A one-dimensional atom A₅B with contact forces

The real line holds five bosons A of mass 1 and charge −1 and a fixed centre B of charge 4. H = Σpᵢ²/2mᵢ + Σgᵢⱼδ(xᵢ − xⱼ) over 15 pairs (ħ = 1), with the charges' products g(AA) = 1 and g(AB) = −4. Is A₅B stable, and where is the bottom E of its spectrum?

Decimal bounds, including those on the margin of stability, are rounded outwards (lower ones down, upper ones up). Percentages come from the printed bounds.

A pair of reduced mass μ has the cusp exp(−κ|x|), with κ = −μg: κ(AA) = −1 × 1/2 = −1/2 and κ(AB) = 4 × 1 = 4. So AB is bound at −½ × 4 × 4 = −8.

Share each particle's kinetic energy equally among its attractive pairs (one for A), which then have reduced masses μ(AB) = 1. Dropping the AA repulsion leaves E ≥ −Σμg²/2 = −40.

Barta: E is at least the least Hψ/ψ of any positive ψ. The product ψ of the 15 cusps cancels every δ, and decays in each gap at the rate a = Σκ of the pairs spanning it. With vᵢ = −∂ᵢ ln ψ/mᵢ, the three orderings up to reflection have
ordering | a | v | Hψ/ψ = −Σ½mv² | probability
AAAAAB | 2, 5, 9, 14, 20 | −2, −3, −4, −5, −6, 0 | −2 − 9/2 − 8 − 25/2 − 18 = −45 | 1/39
AAAABA | 2, 5, 9, 14, 2 | −2, −3, −4, −5, 0, 2 | −2 − 9/2 − 8 − 25/2 − 2 = −29 | 10/39
AAABAA | 2, 5, 9, 5, 2 | −2, −3, −4, 0, 3, 2 | −2 − 9/2 − 8 − 9/2 − 2 = −21 | 28/39
The least value, in AAAAAB, proves E ≥ −45. The probabilities go as 1/Πa, and averaging gives E ≤ −71/3 ≤ −23.6666.

The v need not be a gradient. Squaring ∂ᵢ + mᵢvᵢ proves E ≥ −max Σ½mv² whenever the separation speeds of two neighbours, before and after their exchange, add up to at least −2g: −2 for AA and 8 for AB. The centre B keeps v = 0. The optimum rounds to this, with v reversed and negated in mirror images.
ordering | v | Σ½mv²
AAAAAB | −0.79, −1.79, −2.79, −3.79, −4.79, 0 | 24.46025
AAAABA | −1.39, −2.39, −3.39, −4.39, 0, 3.21 | 24.35625
AAABAA | −2, −3, −4, 0, 3.61, 2.61 | 24.4221
In AAABAA, for instance, AA has 2 × (−1) = −2, AB has 4 + 4 = 8 with AABAAA and BA has 3.61 + 4.39 = 8 with AAAABA. Hence E ≥ −24.46025.

For an upper bound, let the rate in a gap depend freely on the two groups that it separates: a = 2.3 for A–A₄B, 18.5 for B–A₅, 5.4 for A₂–A₃B, 13.6 for AB–A₄ and 9.2 for A₃–A₂B.
ordering | probability | v | Σ½mv² | contacts Σga
AAAAAB | 0.0341 | −2.3, −3.1, −3.8, −4.4, −4.9, 0 | 36.36 | 2.3 + 5.4 + 9.2 + 13.6 − 74 = −43.5
AAAABA | 0.2745 | −2.3, −3.1, −3.8, −4.4, 0, 2.3 | 27.00 | 2.3 + 5.4 + 9.2 − 54.4 − 9.2 = −46.7
AAABAA | 0.6914 | −2.3, −3.1, −3.8, 0, 3.1, 2.3 | 22.12 | 2.3 + 5.4 − 36.8 − 21.6 + 2.3 = −48.4
The unrounded entries give E ≤ −23.8220, and sums of 3, 8 and 24 such functions, which lack in–out correlation between identical particles, give −23.8318, −23.8462 and −23.8524 (0.61 s).

Against E ≤ −23.8524, relative gaps are 68% for shared kinetic energy, 89% for Barta and 2.3% for the unrounded v, whose bound is −24.4037 (10 ms). Dropping the AA repulsion lowers that to −40.000. Uncertified, the optimum's multipliers (and the trial state) give probability 0.602 (0.688) to AAABAA, 0.323 (0.277) to AAAABA and 0.075 (0.035) to AAAAAB, while ⟨δ⟩ is 1.11 (1.24) for AA and 3.00 (3.01) for AB.

The same bound on the fragments gives thresholds of at least −22.1341 for A + A₄B, at least −18.8147 for A₂ + A₃B, at least −14.1878 for A₃ + A₂B, −8 for AB + A₄ and 0 for B + A₅. So A₅B is stable, by at least 1.7183, or about 7.2% of |E|.